Magnetization steps of spins 3/2 on a triangulated polyhedron with 10 vertices

All 10 sites have spin s = 3/2. H = Σ J Sᵢ·Sⱼ over 24 bonds:
J = 1 on the path 1–2–…–10, 1–3, 1–7, 1–8, 2–6, 2–7, 3–6, 3–8, 4–6, 4–8, 4–10, 5–9, 5–10, 6–9, 7–9, 8–10
Bound the lowest energy E(S) of each total spin. With M the total Sᶻ, which M are provably the ground state's in H − hM?

Bounds on E(S) are rounded outwards (lower ones down, upper ones up). Gaps, steps and percentages come from the printed numbers.

The polarized state has E(15) = 24×2.25 = 54. A magnon Σ uᵢS⁻ᵢ lowers this by ε if εuᵢ = Σⱼ J sⱼ(uᵢ − uⱼ). Here Σⱼ J sⱼ is 6 on {1,2,5,10}, 7.5 on {3,4,7,9} and 9 on {6,8}, which leads to ε(ε − 3)(ε − 6)²(ε − 15/2)²(ε − 9)(ε − 21/2)²(ε − 12) = 0. The largest ε is 12. With each spin split into 2s spins 1/2, magnons are bosons whose hard cores and SᶻSᶻ repulsion (J > 0) only raise the energy, so E(15 − k) ≥ 54 − 12k, and ε is the saturation field. A mode with this ε has u = 1 on {3,4,7,9} and −2 on {6,8}, and 0 elsewhere.

For S = 9, split H − 7M into solvable pieces and their symmetry images, whose minima add up to a lower bound. S(A) sums the spins on the sites A. M′ is a piece's own M:
  0.25 S(1,2,3)² − 2.25M′ is least at spin 7/2: 0.25×15.75 − 2.25×(7/2) = −3.9375; likewise S(1,2,7)², S(4,5,10)² and S(5,9,10)²
  0.25 S(1,3,8)² − 1.25M′ is least at spin 3/2: 0.25×3.75 − 1.25×(3/2) = −0.9375 [8 images]
  0.25 S(3,4,6)² − M′ is least at spin 3/2: 0.25×3.75 − 1×(3/2) = −0.5625; likewise S(3,4,8)², S(6,7,9)² and S(7,8,9)²
Bonds in several pieces get their full J: 2×0.5 = 1 on 1–2, 1–3, 1–8, 3–4, 3–6 (and bonds equivalent by symmetry). The pieces' fields total 2×2.25 + 2×1.25 = 7 on 1, 2, 5, 10; 2.25 + 2×1.25 + 2×1 = 6.75 on 3, 4, 7, 9; 4×1.25 + 2×1 = 7 on 6, 8. The field missing on single spins costs at most 4×0.25×(3/2) = 1.5. Subtract the squares' s(s+1) terms, 45. The sum is −4×3.9375 − 8×0.9375 − 4×0.5625 − 1.5 − 45 = −72, so at M = S, E(S) ≥ −72 + 7S.

A moment bound minimizes ⟨H⟩ requiring only ⟨O†O⟩ ≥ 0 for spin polynomials O of a given degree (at degree 3, scalars and vectors on connected sites), and that S² acts as S(S+1) in the moments used. From degree 2 it also uses two facts about a sector's lowest state: ⟨[H, Sᵢ·Sⱼ×Sₖ]⟩ = 0, and ⟨[O, [H, O]]⟩ ≥ 0 for O = Σ c Sᵢ·Sⱼ. At S = 9 the sizes are 12 (<0.1 s), 192 (0.2 s) and 1709 (4 s) moments. Certified bounds on E(S), with the pieces retuned for each S:
S | multiplets | magnons ≥ | pieces ≥ | degree 1 ≥ | degree 2 ≥ | degree 3 ≥ | trial ≤
14 | 9 | 42.000 | 41.000 | 26.375 | 41.919 | 41.999 | 42.000
13 | 45 | 30.000 | 28.050 | 16.250 | 30.820 | 30.964 | 30.966
12 | 165 | 18.000 | 17.269 | 7.126 | 20.693 | 20.885 | 20.895
11 | 485 | 6.000 | 6.961 | −0.991 | 11.522 | 11.749 | 11.766
10 | 1197 | −6.000 | −1.299 | −7.936 | 3.283 | 3.515 | 3.553
9 | 2553 | −18.000 | −8.783 | −14.029 | −4.006 | −3.891 | −3.880
8 | 4785 | −30.000 | −15.750 | −19.500 | −9.707 | −9.359 | −9.161
7 | 7965 | −42.000 | −21.500 | −24.351 | −14.731 | −14.284 | −14.007
6 | 11,845 | −54.000 | −26.500 | −28.582 | −19.121 | −18.611 | −18.249
5 | 15,753 | −66.000 | −31.000 | −32.192 | −22.881 | −22.335 | −21.873
4 | 18,657 | −78.000 | −35.250 | −35.178 | −26.012 | −25.445 | −24.947
3 | 19,425 | −90.000 | −39.000 | −37.538 | −28.509 | −27.927 | −27.410
2 | 17,225 | −102.000 | −41.250 | −39.271 | −30.365 | −29.770 | −29.270
1 | 11,925 | −114.000 | −42.000 | −40.371 | −31.569 | −30.961 | −30.518
0 | 4269 | −126.000 | −42.000 | −40.777 | −32.113 | −31.470 | −31.150

Relative to the spectrum's width, about 54 + 31.15 = 85.15, the worst gaps to the trial energies are 111% for magnons (at S = 0), 14% for pieces (at S = 2), 18% for degree 1 (at S = 14), 1.3% for degree 2 (at S = 3) and 0.61% for degree 3 (at S = 3).

M = S is lowest wherever its trial energy − hS is below the lower bound − hS′ of every other spin S′. That proves these steps below saturation:
  M = 0 between h = 0 and −30.961 + 31.15 = 0.189
  M = 7 between h = −14.007 + 18.611 = 4.604 and −9.359 + 14.007 = 4.648
  M = 8 between h = −9.161 + 14.284 = 5.123 and −3.891 + 9.161 = 5.27
  M = 9 between h = −3.88 + 9.359 = 5.479 and 3.515 + 3.88 = 7.395
  M = 10 between h = 3.553 + 3.891 = 7.444 and 11.749 − 3.553 = 8.196
  M = 11 between h = 11.766 − 3.515 = 8.251 and 20.885 − 11.766 = 9.119
  M = 12 between h = 20.895 − 11.749 = 9.146 and 30.964 − 20.895 = 10.069
  M = 13 between h = 30.966 − 20.885 = 10.081 and 42 − 30.966 = 11.034
  M = 14 between h = 42 − 30.964 = 11.036 and 54 − 42 = 12
The widest of these, at 3/5 of the full M, spans 16% of the saturation field. The table leaves M = 1, 2, 3, 4, 5 and 6 undecided.